The lowest energy per electron in the attractive Hubbard model on a chain with four-rings and five sites per cell

Spin-½ electrons move on an infinite one-dimensional lattice with sites A, B, C, D and E in each cell. Each cell's bonds, with the far end's cell offset in brackets, are of four types:
  α: A–E
  β: B–C, C–D
  γ: B–E, D–E
  δ: A–E(1), E–A(1)
Coordination numbers are 3 for A, 2 for B, C and D, and 5 for E.

  H = −Σ_bonds t T_ij + Σ_sites U d_i,

with T_ij = Σ_σ (c†_iσ c_jσ + h.c.), n_i = n_i↑ + n_i↓ and d_i = n_i↑ n_i↓. Here t = 1 and U = −8. What is the least x = x_c for which H + xN ≥ 0 at every electron number N? Then −x_c is the infimum of the energy per electron.

Bounds are rounded outwards (lower ones down, upper ones up), and Lanczos's values of Δ up. Percentages come from the printed bounds.

A lower bound on x_c. A pair of energy Δ shows that x_c ≥ −Δ/2. At wave number k the one-electron levels solve ε⁵ − (7 + 4 cos k + 2 cos 2k)ε³ + (6 + 8 cos k + 4 cos 2k)ε = 0. Apply 3 c†_A↑ c†_A↓ + c†_B↑ c†_B↓ + c†_D↑ c†_D↓ + 4 c†_E↑ c†_E↓, summed over the cells R with phase exp(ikR) at k = 0, to the empty lattice. Lanczos's recursion from this state has the diagonal elements −8, 0, −2440/42317, ≈−0.21944, ≈−0.51662 and squared couplings 398/27, 84634/5373, ≈11.515, ≈14.048. Numbers marked ≈ are rounded from exact fractions, which the later steps use. Two vectors give Δ = −4 − √(16 + 398/27) ≤ −9.5444, and further ones −9.8010, −9.8410 and −9.8497.
A larger basis has every configuration, up to translation, that H reaches in a few steps from a pair within one site. With 121 of them, the lowest Δ is about −9.852 at k = 0, −9.795 at π/6, −9.644 at π/3, −9.467 at π/2, −9.379 at 2π/3, −9.401 at 5π/6 and −9.425 at π. At k = 0 the proved bounds are:
steps | configurations | x_c is at least
1 | 19 | 4.7773
2 | 43 | 4.9052
3 | 73 | 4.9234
4 | 121 | 4.9262
6 | 221 | 4.9265
Going on to 521 configurations adds nothing at this precision.
One electron at k = 0 has energy at most −3.3800, so x_c ≥ 3.38, which is no better.

An upper bound. Spread the terms of one cell of H + xN over equivalent places in a cluster operator h, or in several (I, II, …). The whole is then a positive sum of symmetric copies of these, so if the empty state is lowest in each, it is an exact ground state. The table has the least x for which this was proved, with each type of term's total shared equally and with the shares optimized. In equal sharing, each of several clusters counts once for every symmetric copy that it has per cell. The equivalent sites are B ~ D. Sites are named by position, so B1 is site B of cell 1.
row | sites | bonds | equal weights | optimized | excess over 4.9265 | seconds
(a) | A0 E0; B0 C0; B0 E0; A0 E1 | 1α; 1β; 1γ; 1δ | 6.359 | 5.824 | 18% | 0.1
(b) | A0 B0 E0; B0 C0 D0; A0 E0 A1 | 1α 1γ; 2β; 1α 1δ | 7.360 | 5.535 | 12% | 0.2
(c) | B0 C0 E0; A0 E0 E1 | 1β 1γ; 1α 1δ | 6.124 | 5.510 | 12% | 0.1
(d) | A0 B0 C0 E0; A0 E0 A1 E1 | 1α 1β 1γ; 2α 2δ | 6.815 | 5.385 | 9.3% | 0.2
(e) | A0 B0 C0 E0; E0 A1 E1 E2 | 1α 1β 1γ; 1α 2δ | 7.469 | 5.326 | 8.1% | 0.2
(f) | A0 B0 C0 E0 A1 | 1α 1β 1γ 1δ | 5.715 | 5.466 | 11% | 0.1
(g) | A0 B0 C0 E0 E1 | 1α 1β 1γ 1δ | 5.585 | 5.496 | 12% | 0.1
(h) | A0 B0 C0 D0 E0 A1 | 1α 2β 2γ 1δ | 5.693 | 5.438 | 10% | 0.3
(i) | A0 B0 C0 D0 E0 A1 E1 | 2α 2β 2γ 2δ | 5.431 | 5.279 | 7.2% | 1
(j) | A0 A1 B1 C1 D1 E1 A2 | 1α 2β 2γ 2δ | 5.253 | 5.253 | 6.6% | 0.6

Row (a), with sites numbered from 1 as listed, has bonds α 12 in I, β 12 in II, γ 12 in III and δ 12 in IV. At x = 5.83, take
  h on I = −T_12 − 1.53 d_1 − 3.831 d_2 + 1.375 n_1 + 2.389 n_2.
  h on II = −2 T_12 + 0.479 d_1 − 8 d_2 + 0.693 n_1 + 5.83 n_2.
  h on III = −2 T_12 − 16.479 d_1 + 0.082 d_2 + 10.967 n_1 + 0.368 n_2.
  h on IV = −2 T_12 − 6.47 d_1 − 4.251 d_2 + 4.455 n_1 + 3.073 n_2.
With 1, 2, … electrons the lowest levels are all positive: about 0.76, 0.003, 1.78, 2.17 on I; 0.006, 0.01, 3.42, 5.53 on II; 0.003, 0.007, 5.21, 6.27 on III; 1.65, 0.006, 3.89, 4.34 on IV. So x_c ≤ 5.83. The table's 5.824 has a separate certificate, not shown, with less rounded coefficients.

Row (b) has bonds α 13, γ 23 in I, β 12 23 in II and α 12, δ 23 in III. At x = 5.54, take
  h on I = −2 T_23 − 16.13 d_2 + 0.129 d_3 + 0.002 n_1 + 10.245 n_2 + 0.393 n_3.
  h on II = −2(T_12 + T_23)/2 + 0.13(d_1 + d_3)/2 − 8 d_2 + 0.835(n_1 + n_3)/2 + 5.54 n_2.
  h on III = −T_12 − 2 T_23 − 0.322 d_1 − 7.678 d_3 − 8.129 d_2 + 0.674 n_1 + 4.864 n_3 + 5.147 n_2.
The levels are all positive: about 0.002, 0.004, 0.006, 0.009, 4.18, 5.28 on I; 0.05, 0.006, 0.45, 0.93, 3.83, 4.88 on II; 0.41, 0.004, 0.85, 1.20, 4.50, 5.24 on III. So x_c ≤ 5.54. The table's 5.535 has a separate certificate.

Row (d) has bonds α 14, β 23, γ 24 in I and α 12 34, δ 14 23 in II. At x = 5.39, take
  h on I = −2 T_23 − 2 T_24 − 16 d_2 − 8 d_3 + 0.13 d_4 + 0.003 n_1 + 10.78 n_2 + 5.39 n_3 + 0.402 n_4.
  h on II = −(T_12 + T_34)/2 − 2(T_14 + T_23)/2 − 8(d_1 + d_3)/2 − 8.13(d_2 + d_4)/2 + 5.387(n_1 + n_3)/2 + 4.988(n_2 + n_4)/2.
The levels are all positive: about 0.003, 0.006, 0.009, 0.01, 2.06, 2.23, 8.01, 9.28 on I; 1.09, 0.003, 1.43, 0.47, 2.58, 2.31, 4.55, 4.62 on II. So x_c ≤ 5.39. The table's 5.385 has a separate certificate.

Row (e) has bonds α 14, β 23, γ 24 in I and α 23, δ 12 24 in II. At x = 5.33, take
  h on I = −0.165 T_14 − 2 T_23 − 2 T_24 + 0.097 d_1 − 16 d_2 − 8 d_3 − 1.466 d_4 + 0.037 n_1 + 10.66 n_2 + 5.33 n_3 + 1.222 n_4.
  h on II = −0.835 T_23 − 2(T_12 + T_24)/2 − 8.097 d_2 − 4.976(d_1 + d_4)/2 − 1.558 d_3 + 5.293 n_2 + 3.088(n_1 + n_4)/2 + 1.02 n_3.
The levels are all positive: about 0.004, 0.006, 0.11, 0.28, 2.18, 2.36, 8.48, 9.13 on I; 0.70, 0.002, 0.84, 0.34, 1.27, 0.74, 4.05, 4.17 on II. So x_c ≤ 5.33. The table's 5.326 has a separate certificate.

Result: 4.9265 ≤ x_c ≤ 5.253. So no larger complex can lie more than 0.3265 per electron below the best of the trial states. The upper bound comes from row (j), by a separate certificate that is not shown.